One qubit and two modes with transverse coupling

With Pauli matrices X, Y, Z and untruncated oscillators a and b, in units of a's quantum,
H = 1.5Z + a†a + 1.5b†b + 0.6X(a + a†) + 0.6X(b + b†).
Bound the ground energy E from below, by sums of squares and by constraints on the ground state's moments.

Bounds are rounded outwards (lower ones down, upper ones up). Gaps and percentages come from the printed numbers, unless stated otherwise.

H is real and commutes with Z(−1)^(a†a + b†b). A Ritz state with up to 8 quanta gives E ≤ −1.69015889, which is S ≈ 0.190 below the uncoupled level at −1.500. Dropping the squares A†A with A = 0.6X + a and 1.5A†A with A = 0.4X + b leaves −0.6 + 1.5Z, so E ≥ −2.1000, a gap of 2.2 S.

Any other squares A†A may be dropped too, if what remains acts on the qubit alone. Letting A combine a, a†, b, b† and qubit operators of the same symmetry gives −1.7057, closing 96% of that gap. Further terms in A, the best pair first:
Za and Za†: −1.6950, 99% closed (in their place, the pair with Zb would reach about −1.6970).
Zb and Zb†: −1.6916, 99.6% closed.

Pruned and rounded, such a certificate is H = R + Σ Qᵢⱼvᵢ†vⱼ, with Q positive semidefinite and given by its lower triangle:
v = (X, iY, a, a†, b, Za, Zb, Zb†),
Q = [0.814; −0.75, 0.76; 0.369, −0.257, 0.767; 0.208, −0.205, 0, 0.073; 0.094, 0.039, 0, 0, 0.502; 0.052, 0.023, 0, 0, 0.282, 0.16; −0.22, 0.328, −0.221, 0.011, 0, 0, 0.946; −0.181, 0.178, −0.011, −0.061, 0, 0, 0, 0.052].
Expanding reproduces H's terms with oscillators, here up to adjoints:
Xa: 0.369 + 0.208 + 0.023 = 0.6
Xb: 0.094 + 0.328 + 0.178 = 0.6
a†a: 0.767 + 0.073 + 0.16 = 1
b†b: 0.502 + 0.946 + 0.052 = 1.5
iYa: −0.052 + 0.257 − 0.205 = 0
iYb: 0.22 − 0.181 − 0.039 = 0
Zab: −0.011 + 0.011 = 0
Zb†a: −0.221 − 0.061 + 0.282 = 0
What remains is R = −1.699, so E ≥ −1.699. This short version closes 98% of the first gap.

Allowing every A that is linear in the oscillators is the same as minimizing ⟨H⟩ over moments of degree 2 with all ⟨A†A⟩ ≥ 0, and gives −1.6916. An eigenstate also has ⟨[H, O]⟩ = 0, which that optimum violates. Of the most violated cases, these four gain most, with shares from unrounded bounds:
[H, Xa] = −0.6 − Xa + 3iYa has the mean 0.0078. Imposed alone, it closes 1.3% of what is left.
[H, Xb] = −0.6 − 1.5Xb + 3iYb has the mean 0.0061. Imposed alone, it closes under 1% of what is left.
[H, iYa] = −0.6Z + 3Xa − iYa − 1.2(Za² + Za†a + Zab + Zb†a) has the mean 0.0078. Imposed alone, it closes under 1% of what is left.
[H, iYb] = −0.6Z + 3Xb − 1.5iYb − 1.2(Zab + Za†b + Zb² + Zb†b) has the mean 0.0060. Imposed alone, it closes under 1% of what is left.
A ground state has ⟨O†[H, O]⟩ ≥ 0 as well, since O cannot lower its energy. The cases that limit the fourth moments are
O = a²: ⟨1.2Xa†²a + 2a†²a²⟩ ≤ 0.
O = ab: ⟨0.6(Xa†b†a + Xa†b†b) + 2.5a†b†ab⟩ ≤ 0.
O = b²: ⟨1.2Xb†²b + 3b†²b²⟩ ≤ 0.

In the table O runs over the products whose commutator fits the degree, and ⟨Oᵢ†[H, Oⱼ]⟩ is a positive matrix.
constraints | moments | lower bound | gap/S | time
degree 2: squares | 17 | −1.6916 | 0.0076 | 20 ms
and [H, O] | 17 | −1.69086 | 0.0037 | 20 ms
and O†[H, O] | 17 | −1.69086 | 0.0037 | 30 ms
degree 4: squares alone | 75 | −1.6916 | 0.0076 | 40 ms
and O†[H, O] for O = a², ab, b² | 75 | −1.6901688 | 5.2e-5 | 30 ms
and [H, O] | 75 | −1.6901631 | 2.2e-5 | 40 ms
and O†[H, O] | 75 | −1.69015890* | 5.3e-8 | 80 ms
*Proved, but the solver was too inaccurate to tell whether these constraints give more.
Squares of degree 4 alone gain nothing, as their quartic terms cannot cancel. The solver's residuals are bounded with the ground state's ‖aᵏψ‖ ≤ 0.6ᵏ and ‖bᵏψ‖ ≤ 0.4ᵏ, which follow from taking those powers for O. Maximizing ⟨H⟩ under the last row's constraints gives E ≤ −1.6901588 with no trial state.

With ⟨H⟩ held below the Ritz bound, the sixth row encloses these moments of the equal mixture of ground states:
moment | first row's optimum (uncertified) | proved
⟨Z⟩ | −0.901 | [−0.9037, −0.9036]
⟨Xa⟩ | −0.199 | [−0.1941, −0.1940]
⟨Xb⟩ | −0.166 | [−0.1625, −0.1624]
⟨a²⟩ | 0.120 | [0.1164, 0.1165]
⟨a†a⟩ | 0.050 | [0.0468, 0.0469]
⟨b†b⟩ | 0.032 | [0.0308, 0.0309]